Critical couplings of the well 1/(1 + r)⁸, from Birman–Schwinger traces

In the continuum in three dimensions, H = −∇² − g v(r) (ħ = 1, mass ½), with v(r) = 1/(1 + r)⁸. Bound states with ℓ = 0 appear at couplings g₁ < g₂ < …. Bound the first two from the sums Tₙ = Σⱼ gⱼ⁻ⁿ, then repeat for v multiplied by 1/(1 + r)² and for v multiplied by r/(1 + r).

Bounds are rounded outwards (lower ones down, upper ones up). Percentages come from the printed numbers.

At zero energy the reduced radial function obeys f″ = −g v f. Starting from f(∞) = 1, it is regular when the Jost function D(g), its value at r = 0, vanishes. With y = 1 + r and f = Σ(−g)ⁿfₙ, f₀ = 1, the step from v fₙ to fₙ₊₁ turns y^(−p) into y^(2−p)/((p − 1)(p − 2)). With D = Σ(−g)ⁿdₙ:

v f₀ = 1/y⁸
f₁ = 1/(42y⁶)
d₁ = 1/42 ≈ 0.02380952
v f₁ = 1/(42y¹⁴)
f₂ = 1/(6552y¹²)
d₂ = 1/6552 ≈ 0.0001526252
v f₂ = 1/(6552y²⁰)
f₃ = 1/(2240784y¹⁸)
d₃ = 1/2240784 ≈ 4.462724×10⁻⁷
d₄ = 1/1344470400, d₅ = 1/1250357472000, d₆ ≈ 6.004289×10⁻¹⁶

Decimals are shown rounded, and later steps use unrounded values. D is the determinant Π(1 − g/gⱼ) of a positive kernel, so T₁ = d₁, T₂ = d₁T₁ − 2d₂, and so on by Newton's identities:

T₂ = 1/1764 − 1/3276 = 1/3822 ≈ 0.00026164312
T₃ = 1/160524 − 1/275184 + 1/746928 = 1/254163 ≈ 3.9344830×10⁻⁶
T₄ = 1/10674846 − 1/25041744 + 1/94112928 − 1/336117600 = 71/1156441650 ≈ 6.1395229×10⁻⁸
T₅ ≈ 9.6434383×10⁻¹⁰, T₆ ≈ 1.5166795×10⁻¹¹

Positivity means Tₙ^(−1/n) < g₁ < Tₙ₋₁/Tₙ. By Bonferroni's inequalities, the first zero of D cut off at order n is a lower bound for odd n and an upper one for even n. A validated node count gives 63.561023 < g₁ < 63.561024, and brackets give each printed bound's relative error, from the middle of that interval.

n | Tₙ^(−1/n) | Tₙ₋₁/Tₙ | zero at order n
1 | 42.0 (34%) | none | 42.0 (34%)
2 | 61.8 (2.8%) | 91.0 (43%) | none
3 | 63.34 (0.35%) | 66.5 (4.6%) | 62.4 (1.8%)
4 | 63.528 (0.052%) | 64.09 (0.83%) | 63.649 (0.14%)
5 | 63.5555 (0.0087%) | 63.67 (0.17%) | 63.5568 (0.0066%)
6 | 63.56006 (0.0015%) | 63.583 (0.035%) | 63.56118 (0.00025%)

Four traces also define a 2×2 Ritz problem, (T₁ − gT₂)(T₃ − gT₄) = (T₂ − gT₃)², or g² − 741g + 43225 = 0. Its roots G₁ ≈ 63.832 and G₂ ≈ 677.17 give g₁ ≤ 63.84, 1.9 times closer than T₃/T₄, and g₂ ≤ 678. Taking G₂⁻⁴ ≈ 4.76×10⁻¹² out of T₄ raises that trace's bound from 63.5281 to g₁ ≥ 63.5294, which removes 3.9% of its error. Taking G₁⁻² ≈ 0.00024543 out of T₂ gives g₂ ≥ 248, which is 17% below the node count's g₂ ≈ 300.52.

For v multiplied by 1/(1 + r)²:
v f₀ = 1/y¹⁰
f₁ = 1/(72y⁸)
d₁ = 1/72 ≈ 0.01388889
v f₁ = 1/(72y¹⁸)
f₂ = 1/(19584y¹⁶)
d₂ = 1/19584 ≈ 0.00005106209
v f₂ = 1/(19584y²⁶)
f₃ = 1/(11750400y²⁴)
d₃ = 1/11750400 ≈ 8.510349×10⁻⁸
d₄ = 1/12408422400
T₂ = 1/5184 − 1/9792 = 1/11016 ≈ 0.00009077705
T₃ = 1/793152 − 1/1410048 + 1/3916800 = 1/1239300 ≈ 8.069071×10⁻⁷
T₄ = 1/89229600 − 1/215737344 + 1/846028800 − 1/3102105600 = 31/4171483800 ≈ 7.431408×10⁻⁹
Then g² − 1275g + 126225 = 0, so 107.706 ≤ g₁ ≤ 108.18 and, from T₂, 433 ≤ g₂ ≤ 1167.

For v multiplied by r/(1 + r):
v f₀ = 1/y⁸ − 1/y⁹
f₁ = 1/(42y⁶) − 1/(56y⁷)
d₁ = 1/42 − 1/56 = 1/168 ≈ 0.005952381
v f₁ = 1/(42y¹⁴) − 1/(24y¹⁵) + 1/(56y¹⁶)
f₂ = 1/(6552y¹²) − 1/(4368y¹³) + 1/(11760y¹⁴)
d₂ = 1/6552 − 1/4368 + 1/11760 = 1/114660 ≈ 8.721437×10⁻⁶
v f₂ = 1/(6552y²⁰) − 5/(13104y²¹) + 1/(3185y²²) − 1/(11760y²³)
f₃ = 1/(2240784y¹⁸) − 1/(995904y¹⁹) + 1/(1337700y²⁰) − 1/(5433120y²¹)
d₃ = 1/2240784 − 1/995904 + 1/1337700 − 1/5433120 = 683/120778257600 ≈ 5.654991×10⁻⁹
d₄ ≈ 2.058667×10⁻¹²
T₂ = 1/28224 − 1/57330 = 11/611520 ≈ 0.00001798796
T₃ = 11/102735360 − 1/19262880 + 683/40259419200 = 2581/35786150400 ≈ 7.212287×10⁻⁸
T₄ ≈ 4.293028×10⁻¹⁰ − 1.568809×10⁻¹⁰ + 3.366066×10⁻¹¹ − 8.234666×10⁻¹² ≈ 2.978479×10⁻¹⁰
Then g² − 3049.076g + 677930.4 = 0, so 240.717 ≤ g₁ ≤ 241.47 and, from T₂, 1093 ≤ g₂ ≤ 2808.

In these two cases node counts give g₁ ≈ 107.754 and 240.787, and g₂ ≈ 522.46 and 1300.0, so g₂/g₁ goes from 4.73 to 4.85 and 5.40. Bargmann's 1/T₁ now falls short of g₁ by 33% and 30%, and T₂^(−1/2) by 2.6% and 2.1%.